Choosing operators to bound an observable: one C–N σ bond and one C–O σ bond of the molecule O=C(F)NO with its F–C–N–O5 dihedral at 180°

The molecule CH₂FNO₂ (SMILES O=C(F)NO, with its heavy atoms numbered from the left), with its F–C–N–O5 dihedral at 180°. Bond lengths in Å: O1–C 1.19; C–N 1.33. We keep 4 electrons in 4 localized RHF/6-31G* orbitals, and freeze the other 36. Filled in the mean field: 1 = σ(O1–C), 2 = σ(C–N). Empty: 3 = σ*(C–N), 4 = σ*(O1–C).

Let a_p and b_p remove an up and a down electron from orbital p, and E_pq = a_p†a_q + b_p†b_q. Then H = Σ h_pq E_pq + ½ Σ (pq|rs) (E_pq E_rs − δ_qr E_ps) is defined by these rounded integrals, with h_pq = h_qp and (pq|rs) = (qp|rs) = (rs|pq). Any others are set to zero. That can drop small repulsion integrals, apart from their mean field, which we add to h. With that and the rounding, this H is only a model of the active space. Energies are in millihartree.
h11 = −3035, h22 = −2739, h33 = −1450, h44 = −1358, h12 = −97, h13 = −14, h14 = 52, h23 = −122, h24 = 29, h34 = 110
(11|11) = 924, (11|22) = 409, (11|33) = 456, (11|44) = 782, (22|22) = 829, (22|33) = 725, (22|44) = 435, (33|33) = 697, (33|44) = 476, (44|44) = 724
(12|12) = 6, (13|13) = 15, (14|14) = 173, (23|23) = 163, (24|24) = 17, (34|34) = 28
(11|12) = −5, (11|13) = −27, (11|14) = 88, (11|23) = 88, (11|24) = −33, (11|34) = −7, (22|12) = 4, (22|13) = 25, (22|14) = −73, (22|23) = −47, (22|24) = 25, (22|34) = −12, (33|12) = 2, (33|13) = 15, (33|14) = −75, (33|23) = −17, (33|24) = 19, (33|34) = −3, (44|12) = −3, (44|13) = −19, (44|14) = 60, (44|23) = 92, (44|24) = −22
(12|13) = 7, (12|14) = −12, (12|23) = 9, (12|24) = −7, (12|34) = −9, (13|14) = −7, (13|23) = −7, (13|24) = −6, (13|34) = −15, (14|23) = −27, (14|24) = −10, (14|34) = −11, (23|24) = −8, (23|34) = 15, (24|34) = 16

E₀ is the lowest energy of this finite-basis H for 4 electrons with total spin 0. ⟨H⟩ is linear in the moments γ_pq = ⟨E_pq⟩ and Γ(pq|rs) = ⟨E_pq E_rs⟩ − δ_qr γ_ps, the spin-free one- and two-electron reduced density matrices (RDMs). As H is real, we can take the state to be real, with γ_pq = γ_qp and Γ(pq|rs) = Γ(rs|pq) = Γ(qp|sr). Minimizing ⟨H⟩ over all values of the moments that meet a chosen set of necessary conditions is a semidefinite program, and gives a lower bound (the variational 2-RDM method, or bootstrap).

Our operators are the excitations E_pq, the triplet excitations M_pq = √6 b_p†a_q, the singlet pairs S_pq = b_q a_p + b_p a_q, the triplet pairs T_pq = √6 a_q a_p, the hole pairs S† and T†, and c_p = √2 a_p and c†. The square roots only clear fractions. Averaging a state over all directions of its spin leaves γ and Γ unchanged, so we always do so, for trial states too. Then γ and Γ determine the averages of our operators' products. Normal ordering gives
⟨E_pq†E_rs⟩ = δ_pr γ_qs + Γ(qp|rs)
⟨S_pq†S_rs⟩ = Γ(pr|qs) + Γ(ps|qr)
⟨T_pq†T_rs⟩ = Γ(pr|qs) − Γ(ps|qr)
For holes, add 2δ_pq w_rs + 2δ_rs w_pq − δ_ps w_rq − δ_rq w_ps to each Γ(pq|rs), where w = δ − γ.

The N-representability conditions that we impose are:
- Sum rules, two for the number of electrons and one for the total spin: Σ γ_pp = 4, Σ_r Γ(pq|rr) = 3γ_pq and Σ_r Γ(pr|rq) = 0.
- Box bounds: 0 ≤ γ_pp ≤ 2, 0 ≤ Γ(pp|qq) ≤ 4, and any other γ is within ±1 and Γ within ±2.
- ⟨A†A⟩ ≥ 0 for each single operator A above.
- The square O†O has ⟨O†O⟩ ≥ 0 for every real combination O of the operators in a chosen basis, so that their moment matrix ⟨A†B⟩ is positive semidefinite. It has a block for each type of operator, and the constant 1 counts as type E. Complete blocks give the P (S, T), Q (S†, T†) and G (E, M) conditions.

This H is small enough to diagonalize, so we do that first. To make a trial state, we take the main kets of the exact lowest state, and optimize and round their amplitudes. This trial state, which we don't normalize, gives an upper bound. In its kets, pq creates the singlet pair a_p†b_q† + a_q†b_p†, and pp creates a_p†b_p†.
ψ = 1000|11 22⟩ − 62|11 33⟩ − 54|22 44⟩ + 5|11 34⟩ − 5|12 44⟩ + 5|14 23⟩ − 4|11 44⟩ − 4|12 33⟩ − 4|22 33⟩ + 3|22 34⟩ + 3|33 44⟩ − 2|12 34⟩
Its energy is U ≈ −8191.492, and its correlation energy, counted from its first ket, is 20. The orbitals hold 1.99, 1.99, 0.01 and 0.01 electrons. By the gap we mean U minus the lower bound, and by a gain or loss a rise or fall of the lower bound. We also solve with complete blocks beforehand, and use that bound and E₀ to judge our progress and decide when to stop.

We want to bound X = γ22 in the lowest state with this number and spin. It is the number of electrons in orbital 2, and is 1.9920 in ψ. That lowest state has ⟨H⟩ ≤ U, so we add that to the conditions, and find the least and the greatest X that they allow. We start from the 50 operators that come nearest to annihilating ψ, add 4 by a greedy search for the energy's bound, and drop 20 that add little to it. That gives this basis:
Block E: E12, E13, E14, E21, E23, E33, E41, E43, E44
Block M: all but M33, M41 and M42
Block S†: all but S33† and S34†
Block T†: all but T12† and T34†

We first find the interval that complete blocks allow, so that we can stop if ours gets nearly as narrow. At each step we look for single operators or groups of up to three that would rule out the solution at either end, and shortlist them by cheap estimates that use ψ. We try each candidate by solving for both ends again, and keep the one that narrows the interval most per operator. Those that we show or work through are picked afterwards: the winner, the best for each end and for the energy, and a sample that favours the better ones. We give each with the lowest eigenvalue that its block would have at each end's solution, and with what it would gain for the energy's own lower bound. The ends are rounded outwards, and their rises and falls follow from the rounded ends. Choices are made before rounding, and ties or very near ties are broken arbitrarily. Gains, losses and computed bounds follow from the rounded gaps, so a very small gain or loss shows as zero. Moments, matrix entries, weights and other diagnostics are each rounded from unrounded values, so they can disagree in the last digits, or show as zero when small. Numbers are computed in floating point unless they are called proved. Proved bounds are also rounded outwards, and the proof rounds U up. By the minimizer we mean the optimal moments, taken near their analytic centre if they aren't unique.

Step 1. Now 1.9661 ≤ X ≤ 1.9984, and the gap is 7.49. We try 20 candidates, and show 9.
The solution with the least X has γ33 = 0.033 (0.008 in ψ). For A = T14†, B = T23† and C = T34†,
⟨A†A⟩ = 6 − 3γ11 − 3γ44 + Γ(11|44) − Γ(14|41) = 0.00086
⟨A†B⟩ = Γ(12|43) − Γ(13|42) = −0.00131, ⟨B†B⟩ = 6 − 3γ22 − 3γ33 + Γ(22|33) − Γ(23|32) = 0.0020
⟨A†C⟩ = −3γ13 + Γ(13|44) − Γ(14|43) = 0.014, ⟨B†C⟩ = 3γ24 + Γ(23|34) − Γ(24|33) = 0.060, ⟨C†C⟩ = 6 − 3γ33 − 3γ44 + Γ(33|44) − Γ(34|43) = 5.89
So O = A + 0.8B − 0.01C has ⟨O†O⟩ = −0.00061, against 0.00095 in ψ.
add | eigenvalue at the least X | at the greatest | rise of the least X | fall of the greatest | gain for the energy
E11 | −0.00036 | −0.00011 | 0.0001 | 0.0000 | 0.02
E31 | −0.000008 | −0.00031 | 0.0000 | 0.0000 | 0.00
E32 | −0.047 | −0.0031 | 0.0074 | 0.0005 | 2.53
M42 | −0.066 | −0.0030 | 0.0041 | 0.0002 | 1.13
S11, S33, S44 | −0.0027 | −0.0047 | 0.0001 | 0.0001 | 0.30
S22, S33 | −0.0038 | −0.00056 | 0.0004 | 0.0000 | 0.16
S33† | −0.036 | −0.0025 | 0.0029 | 0.0002 | 0.87
T12† | −0.000067 | −0.000003 | 0.0000 | 0.0000 | 0.00
T34† | −0.00051 | −0.000013 | 0.0001 | 0.0000 | 0.01
We keep E32, which moves an electron from σ(C–N) to σ*(C–N).

Step 2. Now 1.9735 ≤ X ≤ 1.9979, and the gap is 4.96. We try 19 candidates, and show 7.
The solution with the least X has Γ(24|24) = −0.21 (−0.01 in ψ; coefficient 17 in ⟨H⟩, counting every term with this moment) and Γ(23|23) = −0.22 (−0.12 in ψ; coefficient 163 in ⟨H⟩). For A = S22†, B = S33† and C = S44†,
⟨A†A⟩ = 4 − 4γ22 + 2Γ(22|22) = 0.052
⟨A†B⟩ = 2Γ(23|23) = −0.45, ⟨B†B⟩ = 4 − 4γ33 + 2Γ(33|33) = 3.93
⟨A†C⟩ = 2Γ(24|24) = −0.42, ⟨B†C⟩ = 2Γ(34|34) = 0.00, ⟨C†C⟩ = 4 − 4γ44 + 2Γ(44|44) = 3.97
So O = A + 0.1B + 0.1C has ⟨O†O⟩ = −0.043, against 0.043 in ψ.
add | at the least | at the greatest | rise | fall | energy
E22 | −0.00030 | −0.000073 | 0.0001 | 0.0000 | 0.02
E24, E42 | −0.023 | −0.0022 | 0.0014 | 0.0001 | 0.23
E42 | −0.0011 | −0.00076 | 0.0003 | 0.0000 | 0.07
S22, S33, S44 | −0.079 | −0.0038 | 0.0038 | 0.0001 | 1.05
S33† | −0.046 | −0.0048 | 0.0053 | 0.0004 | 1.49
S34† | −0.0032 | −0.0033 | 0.0003 | 0.0001 | 0.13
T34† | −0.00013 | −0.000007 | 0.0000 | 0.0000 | 0.01
We keep S33†, which puts a singlet pair into σ*(C–N).

Step 3. Now 1.9788 ≤ X ≤ 1.9975, and the gap is 3.47. We try 18 candidates, and show 6.
The solution with the least X has Γ(11|22) = 3.943 (3.972 in ψ) and Γ(13|24) = 0.09 (−0.01 in ψ; coefficient −12 in ⟨H⟩). For A = S12† and B = S34†,
⟨A†A⟩ = 2 − γ11 − γ22 + Γ(11|22) + Γ(12|21) = 0.0019
⟨A†B⟩ = Γ(13|24) + Γ(14|23) = 0.125, ⟨B†B⟩ = 2 − γ33 − γ44 + Γ(33|44) + Γ(34|43) = 1.99
So O = A − 0.06B has ⟨O†O⟩ = −0.0059, against 0.0053 in ψ.
add | at the least | at the greatest | rise | fall | energy
E42 | −0.0031 | −0.0031 | 0.0005 | 0.0003 | 0.32
M41 | −0.024 | −0.019 | 0.0016 | 0.0007 | 0.85
S11, S22, S44 | −0.016 | −0.0041 | 0.0026 | 0.0004 | 1.17
S34† | −0.0081 | −0.0053 | 0.0020 | 0.0006 | 0.93
T12† | −0.000034 | −0.000002 | 0.0000 | 0.0000 | 0.01
T34† | −0.00022 | −0.000012 | 0.0000 | 0.0000 | 0.01
We keep S34†, which puts a singlet pair into σ*(C–N) and σ*(O1–C).

Step 4. Now 1.9808 ≤ X ≤ 1.9969, and the gap is 2.542. We try 17 candidates, and show 6.
The solution with the least X has Γ(23|23) = −0.189 (−0.12 in ψ; coefficient 163 in ⟨H⟩), Γ(22|22) = 1.98, Γ(24|24) = −0.03, Γ(33|33) = 0.014, Γ(34|34) = −0.002 and Γ(44|44) = 0.002. For O = S33 + 0.6 S44 + 0.1 S22,
⟨O†O⟩ = 2Γ(33|33) + 0.72Γ(44|44) + 0.02Γ(22|22) + 2.4Γ(34|34) + 0.4Γ(23|23) + 0.24Γ(24|24) = 0.0280 + 0.0014 + 0.0396 − 0.0048 − 0.0756 − 0.0072 = −0.0186, against 0.011 in ψ.
add | at the least | at the greatest | rise | fall | energy
E11 | −0.00021 | −0.000047 | 0.0001 | 0.0000 | 0.016
E11, E22 | −0.0065 | −0.0021 | 0.0030 | 0.0005 | 1.006
E42 | −0.00036 | −0.00024 | 0.0002 | 0.0000 | 0.059
S11, S44 | −0.011 | −0.0034 | 0.0014 | 0.0002 | 0.566
S22, S33, S44 | −0.014 | −0.0033 | 0.0019 | 0.0003 | 0.703
T12† | −0.00028 | −0.000018 | 0.0000 | 0.0000 | 0.003
We keep E11 and E22.

Step 5. Now 1.98385 ≤ X ≤ 1.99637, and the gap is 1.536. We try 14 candidates, and show 9.
The solution with the least X has Γ(24|34) = −0.0054 (0.000 in ψ; coefficient 32 in ⟨H⟩), Γ(11|11) = 1.99, Γ(12|13) = 0.00, Γ(14|14) = −0.114, Γ(22|33) = 0.001, Γ(23|32) = 0.000 and Γ(44|44) = 0.006. For O = S44 + 0.9 S23 + 0.06 S11,
⟨O†O⟩ = 2Γ(44|44) + 0.81[Γ(22|33) + Γ(23|32)] + 0.0072Γ(11|11) + 3.6Γ(24|34) + 0.24Γ(14|14) + 0.216Γ(12|13) = 0.012 + 0.001 + 0.014 − 0.019 − 0.027 + 0.000 = −0.019, against 0.0007 in ψ.
add | at the least | at the greatest | rise | fall | energy
E34 | −0.0020 | −0.0011 | 0.00050 | 0.00018 | 0.164
E42 | −0.00059 | −0.00019 | 0.00053 | 0.00011 | 0.140
M41 | −0.011 | −0.0084 | 0.00100 | 0.00041 | 0.329
M42 | −0.0016 | −0.00085 | 0.00016 | 0.00003 | 0.046
S11, S23, S44 | −0.011 | −0.0029 | 0.00056 | 0.00007 | 0.120
S23, S44 | −0.0062 | −0.00028 | 0.00028 | 0.00001 | 0.052
T12, T14, T23 | −0.00031 | −0.000057 | 0.00004 | 0.00001 | 0.022
T12† | −0.00011 | −0.000009 | 0.00002 | 0.00000 | 0.005
T34† | −0.00036 | −0.000069 | 0.00006 | 0.00002 | 0.024
We keep M41, which moves an electron from σ(O1–C) to σ*(O1–C) and flips its spin.

Step 6. Now 1.98485 ≤ X ≤ 1.99596, and the gap is 1.207. We try 13 candidates, and show 8.
The solution with the least X has Γ(23|23) = −0.169 (−0.12 in ψ; coefficient 163 in ⟨H⟩), Γ(34|34) = −0.0052 (0.001 in ψ; coefficient 28 in ⟨H⟩), Γ(22|22) = 1.98, Γ(24|24) = −0.025, Γ(33|33) = 0.0146 and Γ(44|44) = 0.006. For O = S33 + 0.7 S44 + 0.1 S22,
⟨O†O⟩ = 2Γ(33|33) + 0.98Γ(44|44) + 0.02Γ(22|22) + 2.8Γ(34|34) + 0.4Γ(23|23) + 0.28Γ(24|24) = 0.0292 + 0.0059 + 0.0396 − 0.0146 − 0.0676 − 0.0070 = −0.0145, against 0.012 in ψ.
add | at the least | at the greatest | rise | fall | energy
E24 | −0.0014 | −0.00075 | 0.00053 | 0.00020 | 0.161
E34 | −0.0025 | −0.0012 | 0.00060 | 0.00029 | 0.201
E42 | −0.00045 | −0.00018 | 0.00055 | 0.00014 | 0.138
M42 | −0.0025 | −0.0011 | 0.00049 | 0.00010 | 0.109
S14, S33 | 0.0002 | −0.0010 | 0.00000 | 0.00003 | 0.006
S22, S33, S44 | −0.010 | −0.0020 | 0.00038 | 0.00005 | 0.074
S23, S44 | −0.0018 | −0.000039 | 0.00011 | 0.00000 | 0.015
T12, T14, T23 | −0.00023 | −0.000086 | 0.00004 | 0.00001 | 0.017
We keep E34, which moves an electron from σ*(O1–C) to σ*(C–N).

Step 7. Now 1.98545 ≤ X ≤ 1.99567, and the gap is 1.006. We try 12 candidates, and show 6.
The solution with the least X has Γ(14|42) = 0.0006 (−0.0005 in ψ; coefficient −20 in ⟨H⟩) and Γ(14|24) = 0.020 (0.010 in ψ; coefficient −20 in ⟨H⟩). For A = E14, B = E24 and C = E41,
⟨A†A⟩ = γ44 + Γ(14|41) = 0.0067
⟨A†B⟩ = Γ(14|42) = 0.00059, ⟨B†B⟩ = γ44 + Γ(24|42) = 0.0016
⟨A†C⟩ = Γ(14|14) = −0.110, ⟨B†C⟩ = Γ(14|24) = 0.020, ⟨C†C⟩ = γ11 + Γ(14|41) = 1.99
So O = A − 0.8B + 0.06C has ⟨O†O⟩ = −0.0012, against 0.00034 in ψ.
add | at the least | at the greatest | rise | fall | energy
E24 | −0.0018 | −0.00091 | 0.00083 | 0.00027 | 0.198
E31 | −0.00016 | −0.00012 | 0.00014 | 0.00006 | 0.038
E42 | −0.00048 | −0.00020 | 0.00062 | 0.00017 | 0.140
S11, S33, S44 | −0.0036 | −0.0038 | 0.00035 | 0.00021 | 0.102
T12, T14, T24 | 0.0002 | −0.00017 | 0.00000 | 0.00002 | 0.000
T12† | −0.000040 | −0.000008 | 0.00001 | 0.00000 | 0.003
We keep E24, which moves an electron from σ*(O1–C) to σ(C–N).

Step 8. Now 1.98628 ≤ X ≤ 1.99540, and the gap is 0.808. We try 7 candidates, and show 5.
The solution with the least X has Γ(23|23) = −0.16 (−0.12 in ψ; coefficient 163 in ⟨H⟩). For A = E23, B = E14, C = E32 and D = E42,
⟨A†A⟩ = γ33 + Γ(23|32) = 0.013518
⟨A†B⟩ = Γ(14|32) = −0.00408, ⟨B†B⟩ = γ44 + Γ(14|41) = 0.00649
⟨A†C⟩ = Γ(23|23) = −0.16089, ⟨B†C⟩ = Γ(14|23) = 0.0302, ⟨C†C⟩ = γ22 + Γ(23|32) = 1.986
⟨A†D⟩ = Γ(23|24) = 0.0146, ⟨B†D⟩ = Γ(14|24) = 0.013, ⟨C†D⟩ = Γ(23|42) = 0.000, ⟨D†D⟩ = γ22 + Γ(24|42) = 1.98
So O = A + 0.29B + 0.08C − 0.01D has ⟨O†O⟩ = −0.00010, against 0.0010 in ψ.
add | at the least | at the greatest | rise | fall | energy
E31 | −0.00024 | −0.00019 | 0.00020 | 0.00009 | 0.051
E42 | −0.00049 | −0.00021 | 0.00043 | 0.00014 | 0.093
M42 | −0.0018 | −0.00068 | 0.00018 | 0.00006 | 0.040
S22, S33, S44 | −0.0084 | −0.0031 | 0.00061 | 0.00020 | 0.130
T34† | −0.000001 | −0.000068 | 0.00000 | 0.00001 | 0.001
We keep E42, which moves an electron from σ(C–N) to σ*(O1–C).

Step 9. Now 1.98671 ≤ X ≤ 1.99526, and the gap is 0.715. We try 5 candidates.
The solution with the least X has Γ(34|34) = −0.0050 (0.001 in ψ; coefficient 28 in ⟨H⟩), Γ(11|11) = 1.99, Γ(13|13) = −0.021, Γ(14|14) = −0.109, Γ(33|33) = 0.013 and Γ(44|44) = 0.0061. For O = S44 + 0.4 S33 + 0.06 S11,
⟨O†O⟩ = 2Γ(44|44) + 0.32Γ(33|33) + 0.0072Γ(11|11) + 1.6Γ(34|34) + 0.24Γ(14|14) + 0.096Γ(13|13) = 0.0122 + 0.0042 + 0.0143 − 0.0080 − 0.0262 − 0.0020 = −0.0055, against 0.0037 in ψ.
add | at the least | at the greatest | rise | fall | energy
E31 | −0.00028 | −0.00022 | 0.00023 | 0.00010 | 0.053
M42 | −0.0013 | −0.00036 | 0.00006 | 0.00002 | 0.014
S11, S33, S44 | −0.0048 | −0.0047 | 0.00044 | 0.00028 | 0.114
S22, S33, S44 | −0.0092 | −0.0035 | 0.00067 | 0.00022 | 0.132
T34† | −0.000005 | −0.000004 | 0.00000 | 0.00000 | 0.000
We keep E31, which moves an electron from σ(O1–C) to σ*(C–N).

Step 10. Now 1.98694 ≤ X ≤ 1.99516, and the gap is 0.662. We try 3 candidates.
The solution with the least X has Γ(34|34) = −0.0053 (0.001 in ψ; coefficient 28 in ⟨H⟩), Γ(11|11) = 1.99, Γ(13|13) = −0.021, Γ(14|14) = −0.109, Γ(33|33) = 0.013 and Γ(44|44) = 0.0061. For O = S44 + 0.4 S33 + 0.06 S11,
⟨O†O⟩ = 2Γ(44|44) + 0.32Γ(33|33) + 0.0072Γ(11|11) + 1.6Γ(34|34) + 0.24Γ(14|14) + 0.096Γ(13|13) = 0.0122 + 0.0042 + 0.0143 − 0.0085 − 0.0262 − 0.0020 = −0.0060, against 0.0037 in ψ.
add | at the least | at the greatest | rise | fall | energy
M42 | −0.0014 | −0.00040 | 0.00006 | 0.00002 | 0.011
S11, S33, S44 | −0.0053 | −0.0051 | 0.00046 | 0.00029 | 0.112
S22, S33, S44 | −0.010 | −0.0040 | 0.00068 | 0.00025 | 0.132
We keep S22, S33 and S44.

Step 11. Now 1.98762 ≤ X ≤ 1.99491, and the gap is 0.530. We try 11 candidates, and show 7.
The solution with the least X has Γ(24|34) = −0.0028 (0.0000 in ψ; coefficient 32 in ⟨H⟩), Γ(22|33) = 0.0003, Γ(23|32) = 0 and Γ(44|44) = 0.006. For O = S23 + 0.4 S44,
⟨O†O⟩ = [Γ(22|33) + Γ(23|32)] + 0.32Γ(44|44) + 1.6Γ(24|34) = 0.0003 + 0.0019 − 0.0045 = −0.0023, against 0.0023 in ψ.
add | at the least | at the greatest | rise | fall | energy
M42 | −0.00080 | −0.00029 | 0.00005 | 0.00002 | 0.010
S11 | −0.0046 | −0.0038 | 0.00054 | 0.00036 | 0.123
S12 | −0.00018 | −0.000061 | 0.00004 | 0.00001 | 0.007
S14 | −0.0037 | −0.0026 | 0.00021 | 0.00009 | 0.041
S23 | −0.0024 | −0.00045 | 0.00024 | 0.00005 | 0.037
T12† | −0.000004 | −0.000010 | 0.00000 | 0.00000 | 0.000
T34† | −0.000003 | −0.000007 | 0.00000 | 0.00000 | 0.001
We keep S11, which takes a singlet pair from σ(O1–C).

Step 12. Now 1.98816 ≤ X ≤ 1.99455, and the gap is 0.407. We try 10 candidates, and show 7.
The solution with the least X has Γ(24|34) = −0.0022 (0.0000 in ψ; coefficient 32 in ⟨H⟩), Γ(11|11) = 1.99, Γ(12|13) = 0.000, Γ(14|14) = −0.109, Γ(22|33) = 0.0003, Γ(23|32) = 0.0001 and Γ(44|44) = 0.0061. For O = S23 + S44 + 0.05 S11,
⟨O†O⟩ = [Γ(22|33) + Γ(23|32)] + 2Γ(44|44) + 0.005Γ(11|11) + 4Γ(24|34) + 0.2Γ(12|13) + 0.2Γ(14|14) = 0.0004 + 0.0122 + 0.0100 − 0.0088 + 0.0000 − 0.0218 = −0.0080, against 0.00069 in ψ.
add | at the least | at the greatest | rise | fall | energy
M42 | −0.00068 | −0.00028 | 0.00013 | 0.00004 | 0.022
S13 | −0.000014 | −0.000005 | 0.00001 | 0.00000 | 0.001
S14 | −0.0029 | −0.0022 | 0.00024 | 0.00012 | 0.043
S23 | −0.0042 | −0.0020 | 0.00034 | 0.00013 | 0.054
S24 | −0.000016 | −0.000008 | 0.00001 | 0.00000 | 0.001
T12† | −0.000021 | −0.000007 | 0.00001 | 0.00000 | 0.001
T34† | 0 | −0.000006 | 0.00000 | 0.00000 | 0.001
We keep S23, which takes a singlet pair from σ(C–N) and σ*(C–N).

Step 13. Now 1.98850 ≤ X ≤ 1.99442, and the gap is 0.353. We try 9 candidates, and show 8.
The solution with the least X has Γ(23|23) = −0.148 (−0.123 in ψ; coefficient 163 in ⟨H⟩). For A = S33, B = S34 and C = S22,
⟨A†A⟩ = 2Γ(33|33) = 0.02232
⟨A†B⟩ = 2Γ(33|34) = −0.00071, ⟨B†B⟩ = Γ(33|44) + Γ(34|43) = 0.0011
⟨A†C⟩ = 2Γ(23|23) = −0.2964, ⟨B†C⟩ = 2Γ(23|24) = 0.0197, ⟨C†C⟩ = 2Γ(22|22) = 3.977
So O = A − 0.6B + 0.08C has ⟨O†O⟩ = −0.00029, against 0.0011 in ψ.
add | at the least | at the greatest | rise | fall | energy
M42 | −0.00056 | −0.00023 | 0.00012 | 0.00004 | 0.019
S12 | −0.00028 | −0.00017 | 0.00009 | 0.00005 | 0.018
S13 | −0.000013 | −0.000004 | 0.00000 | 0.00000 | 0.001
S14 | −0.0018 | −0.0016 | 0.00009 | 0.00005 | 0.019
S34 | −0.00048 | −0.00019 | 0.00006 | 0.00003 | 0.011
T12† | −0.000005 | −0.000019 | 0.00000 | 0.00000 | 0.001
T12†, T34† | −0.000008 | −0.000030 | 0.00000 | 0.00000 | 0.001
T34† | −0.000001 | −0.000005 | 0.00000 | 0.00000 | 0.001
We keep M42, which moves an electron from σ(C–N) to σ*(O1–C) and flips its spin.

We have added 16 operators. We stop here, because little is left to gain in this way. A greedy search for the energy's bound, in which we allow larger groups, would have added the same ones.
basis | least X | greatest X | energy's gap
chosen for X | 1.9886 | 1.9944 | 0.334
complete | 1.9888 | 1.9943 | 0.299

For a proof, we bound H + fX from below with our basis, where 1/|f| is about the multiplier of the energy condition at each end. The certificates, rounded to rational numbers and verified in exact arithmetic, prove that in every state with this number and spin:
⟨H⟩ + 200X ≥ −7793.769, so ⟨H⟩ ≤ −8191.492 gives X ≥ 1.9886.
⟨H⟩ − 280X ≥ −8749.918, so ⟨H⟩ ≤ −8191.492 gives X ≤ 1.9944.
So we have proved 1.9886 ≤ X ≤ 1.9944 in the lowest state of this H with this number and spin. The exact state from our earlier diagonalization has X ≈ 1.9918.